Casimir bounds for Mn₁₁ as an elongated pentagonal pyramid

Sites 1…5 are Mn²⁺ (s = 5/2); sites 6…11 are Mn³⁺ (s = 2). H = Σ J Sᵢ·Sⱼ over 20 bonds (model values, cm⁻¹):
J = 10 on 1–6, 1–11, 2–7, 2–11, 3–8, 3–11, 4–9, 4–11, 5–10, 5–11, 6–7, 6–10, 7–8, 8–9, 9–10
J = 2 on 1–2, 1–5, 2–3, 3–4, 4–5
Bound E₀, the lowest of its 1.2×10⁸ energies, by splitting H into solvable pieces.

Bounds, including those in the coupled state's steps, are rounded outwards (lower ones down, upper ones up). Gaps, the slack and its shares come from the printed numbers.

If H is a sum of pieces, E₀ is at least the sum of their lowest eigenvalues. S(A) sums the spins on the sites A, so S(A)² = Σ s(s+1) + 2Σ Sᵢ·Sⱼ. Two such spins of sizes a and b, coupled to c (written a ⊗ b → c), have S(A)·S(B) = [c(c+1) − a(a+1) − b(b+1)]/2. Images are under the 10 symmetries generated by (2 5)(3 4)(7 10)(8 9) and (1 2 3 4 5)(6 7 8 9 10).

Minimizing each bond, E₀ ≥ −5×2×(5/2)×(5/2 + 1) − 10×10×2×(5/2 + 1) − 5×10×2×(2 + 1) = −1087.5. That would need S₁₁·S(1…5) = −5×7 = −35, below its minimum −27.

A star is a site with some of its neighbours. A linear program shares the couplings among stars:
  9 S₁₁·S(1…5) ≥ −9×2×(25/2 + 1) = −243
  S₁·S(2,5,6,11) ≥ −(5/2)×(9 + 1) = −25; likewise S₂·S(1,3,7,11), S₃·S(2,4,8,11), S₄·S(3,5,9,11) and S₅·S(1,4,10,11)
  5 S₆·S(1,7,10) ≥ −5×2×(13/2 + 1) = −75; likewise S₇·S(2,6,8), S₈·S(3,7,9), S₉·S(4,8,10) and S₁₀·S(5,6,9)
  4 S₁·S₆ ≥ −4×2×(5/2 + 1) = −28; likewise S₂·S₇, S₃·S₈, S₄·S₉ and S₅·S₁₀
Pairs in several pieces get their full J: 2×1 = 2 on 1–2; 5 + 4 + 1 = 10 on 1–6; 9 + 1 = 10 on 1–11; 2×5 = 10 on 6–7 (and pairs equivalent by symmetry). So E₀ ≥ −243 − 5×25 − 5×75 − 5×28 = −883. No weights do better: ⟨Sᵢ·Sⱼ⟩ = −6.3 on 1–2, 1–5, 2–3, 3–4, 4–5; −7 on 1–6, 2–7, 3–8, 4–9, 5–10; −5.4 on 1–11, 2–11, 3–11, 4–11, 5–11; −4 on 6–7, 6–10, 7–8, 8–9, 9–10 obeys all such inequalities at this energy. But it makes S(1,2,11)² = 23.5 + 2×(−6.3 − 2×5.4) = −10.7, below its minimum 0.

Adding triangles:
  6 S₁₁·S(1…5) ≥ −6×2×(25/2 + 1) = −162
  S(1,2,11)² ≥ 0; likewise S(1,5,11)², S(2,3,11)², S(3,4,11)² and S(4,5,11)²
  5 S₆·S(1,7) ≥ −5×2×(9/2 + 1) = −55 [10 images]
Pairs in several pieces get their full J: 2×5 = 10 on 1–6, 6–7; 6 + 2×2 = 10 on 1–11 (and pairs equivalent by symmetry). Subtract the squares' s(s+1) terms, 5×6 + 10×8.75 = 117.5. So E₀ ≥ −162 − 10×55 − 117.5 = −829.5. Bicliques such as S(1,3)·S(2,11) gain nothing.

S(A)², S(B)² and S(A)·S(B) commute, so mixed pieces are solvable too, bonded or not:
  −(7/20) S(1,6)·S(2,3,4,7) + (7/10) S(1,6)² + (1/40) S(2,3,4,7)² is least at 3/2 ⊗ 19/2 → 11: −(7/20)×(57/4) + (7/10)×(15/4) + (1/40)×(399/4) = 21/160 [10 images]
  −(7/10) S₆·S(2,5,7,8,11) + (7/40) S(2,5,7,8,11)² is least at 2 ⊗ 4 → 6: −(7/10)×8 + (7/40)×20 = −21/10 [10 images]
  (43/5) S₁₁·S(1…5) + (21/20) S(1…5)² is least at 2 ⊗ 15/2 → 11/2: (43/5)×(−17) + (21/20)×(255/4) = −6341/80
  −(1/4) S(1,2)·S(3,4,8) + (1/10) S(1,2)² + (1/8) S(3,4,8)² is least at 0 ⊗ 0 → 0: −(1/4)×0 + (1/10)×0 + (1/8)×0 = 0 [10 images]
  −(3/20) S₆·S(2,7,8,9) + (1/10) S(2,7,8,9)² is least at 2 ⊗ 3/2 → 7/2: −(3/20)×3 + (1/10)×(15/4) = −3/40 [10 images]
  (109/20) S₆·S(1,7,10) + (33/40) S(1,7,10)² is least at 2 ⊗ 13/2 → 9/2: (109/20)×(−15) + (33/40)×(195/4) = −1329/32 [5 images]
  (1/20) S₁·S₆ ≥ −(1/20)×2×(5/2 + 1) = −7/20; likewise S₂·S₇, S₃·S₈, S₄·S₉ and S₅·S₁₀
  −(1/20) S₆·S₈ ≥ −(1/20)×2×2 = −1/5; likewise S₆·S₉, S₇·S₉, S₇·S₁₀ and S₈·S₁₀
Pairs in several pieces get their full J: 21/10 + 2×1/4 + 2×1/5 + 4×1/20 − 2×1/4 − 2×7/20 = 2 on 1–2; 21/10 + 2×7/20 + 2×1/20 − 6×1/4 − 4×7/20 = 0 on 1–3; 109/20 + 2×7/5 + 2×7/20 + 2×1/4 + 2×1/5 + 3×1/20 = 10 on 1–6; 33/20 + 7/20 + 1/4 + 1/5 + 1/20 − 3/20 − 1/4 − 2×7/20 − 2×7/10 = 0 on 1–7; 2×7/20 + 1/5 + 1/20 − 1/4 − 2×7/20 = 0 on 1–8; 43/5 + 4×7/20 = 10 on 1–11; 2×109/20 + 2×7/20 + 4×1/5 − 2×3/20 − 2×7/20 − 2×7/10 = 10 on 6–7; 33/20 + 2×1/5 − 1/20 − 4×3/20 − 2×7/10 = 0 on 6–8; 4×7/20 − 2×7/10 = 0 on 6–11 (and pairs equivalent by symmetry). Subtract the squares' s(s+1) terms, (209/8)×(35/4) + 25×6 = 12115/32. So E₀ ≥ 10×21/160 − 10×21/10 − 6341/80 − 10×3/40 − 5×1329/32 − 5×7/20 − 5×1/5 − 12115/32 = −6887/10.

Any state's mean energy bounds E₀ from above. A collinear state with 2, 4, 5, 6, 8 down frustrates 1–11, 3–11, 4–5, 9–10 and gives −8×50 − 4×40 − 4×12.5 + 12.5 + 40 + 2×50 = −457.5. In a coupled state Sᵢ acts as gᵢS(A) (projection theorem), with g = 1 at first. Joining A to B adds the energy K times the product S(A)·S(B), where K = Σ J gᵢgⱼ over the bonds between them:
  Align S(1,3,10) to 7: g = 2/7 for s = 2 and 5/14 for s = 5/2.
  Align S(2,6,8) to 13/2: g = 4/13 for s = 2 and 5/13 for s = 5/2.
  Align S(9,11) to 4: g = 1/2.
  S(2,6,8) with S₇, 13/2 ⊗ 2 → 9/2: product (24.75 − 48.75 − 6)/2 = −15, K = 10×(5/13) + 2×10×(4/13) = 10, energy −150; g scales by (48.75 − 15)/24.75 = 15/11 and −4/11.
  S(2,6,7,8) with S₅, 9/2 ⊗ 5/2 → 7: product (56 − 24.75 − 8.75)/2 = 11.25, K = 0, energy 0; g scales by (24.75 + 11.25)/56 = 9/14 and 5/14.
  S(1,3,10) with S(2,5,6,7,8), 7 ⊗ 7 → 3: product (12 − 56 − 56)/2 = −50, K = 2×2×(675/2002)×(5/14) + 2×(5/14)×(5/14) + 2×10×(270/1001)×(5/14) + 10×(2/7)×(5/14) + 10×(270/1001)×(2/7) = 5675/1274, energy < −222.723; g scales by 1/2 and 1/2.
  S(1,2,3,5,6,7,8,10) with S₄, 3 ⊗ 5/2 → 11/2: product (35.75 − 12 − 8.75)/2 = 7.5, K = 2×2×(5/28) = 5/7, energy 75/14; g scales by (12 + 7.5)/35.75 = 6/11 and 5/11.
  S(1…8,10) with S(9,11), 11/2 ⊗ 4 → 3/2: product (3.75 − 35.75 − 20)/2 = −26, K = 3×10×(15/154)×(1/2) + 10×(2025/22022)×(1/2) + 2×10×(5/11)×(1/2) + 10×(810/11011)×(1/2) + 10×(6/77)×(1/2) > 7.22368, energy < −187.815.
So E₀ ≤ −150 − 222.723 + 75/14 − 187.815 < −555.18, with S = 3/2.

method | certified E₀ | relative gap to −620.75
20 bonds | ≥ −1087.50 | 75%
+ 101 stars | ≥ −883.00 | 42%
+ 5 triangles | ≥ −829.50 | 34%
+ 10 bicliques | ≥ −829.50 | 34%
56 pieces as above | ≥ −688.70 | 11%
best mixed pieces found on pairs, ≤ 6 connected sites, stars or bicliques (0.1 s) | ≥ −682.69 | 10%
SDP, ⟨O†O⟩ ≥ 0 for O linear in the spins (9 moments, <0.1 s) | ≥ −781.74 | 26%
SDP, O quadratic (189 moments, 0.2 s) | ≥ −639.51 | 3.0%
collinear | ≤ −457.50 | 26%
coupled | ≤ −555.18 | 11%
matrix-product state (80 multiplets kept, S = 5/2, 6 s) | ≤ −620.75 | 0

Uncertified ⟨Sᵢ·Sⱼ⟩, averaged over images, in the matrix-product state (coupled state in brackets): −2.28 (−3.15) on 1–2, −5.76 (−5.28) on 1–6, −2.90 (−2.18) on 1–11, −3.31 (−3.01) on 6–7. The last split's slack, −620.75 + 688.7 = 67.95, divides among its pieces by how far their means in that state (from unrounded correlations) exceed their minima:
piece | mean | minimum | share with images
−0.35 S(1,6)·S(2,3,4,7) + 0.7 S(1,6)² + 0.025 S(2,3,4,7)² | 1.92 | 21/160 | 26%
−0.7 S₆·S(2,5,7,8,11) + 0.175 S(2,5,7,8,11)² | −0.65 | −2.1 | 21%
5.45 S₆·S(1,7,10) + 0.825 S(1,7,10)² | −38.9 | −1329/32 | 19%
−0.25 S(1,2)·S(3,4,8) + 0.1 S(1,2)² + 0.125 S(3,4,8)² | 1.14 | 0 | 17%
8.6 S₁₁·S(1…5) + 1.05 S(1…5)² | −73.9 | −79.2625 | 8%
−0.15 S₆·S(2,7,8,9) + 0.1 S(2,7,8,9)² | 0.40 | −0.075 | 7%
−0.05 S₆·S₈ | −0.06 | −0.2 | 1%
0.05 S₁·S₆ | −0.29 | −0.35 | <0.5%
Rounding makes the shares total 99%.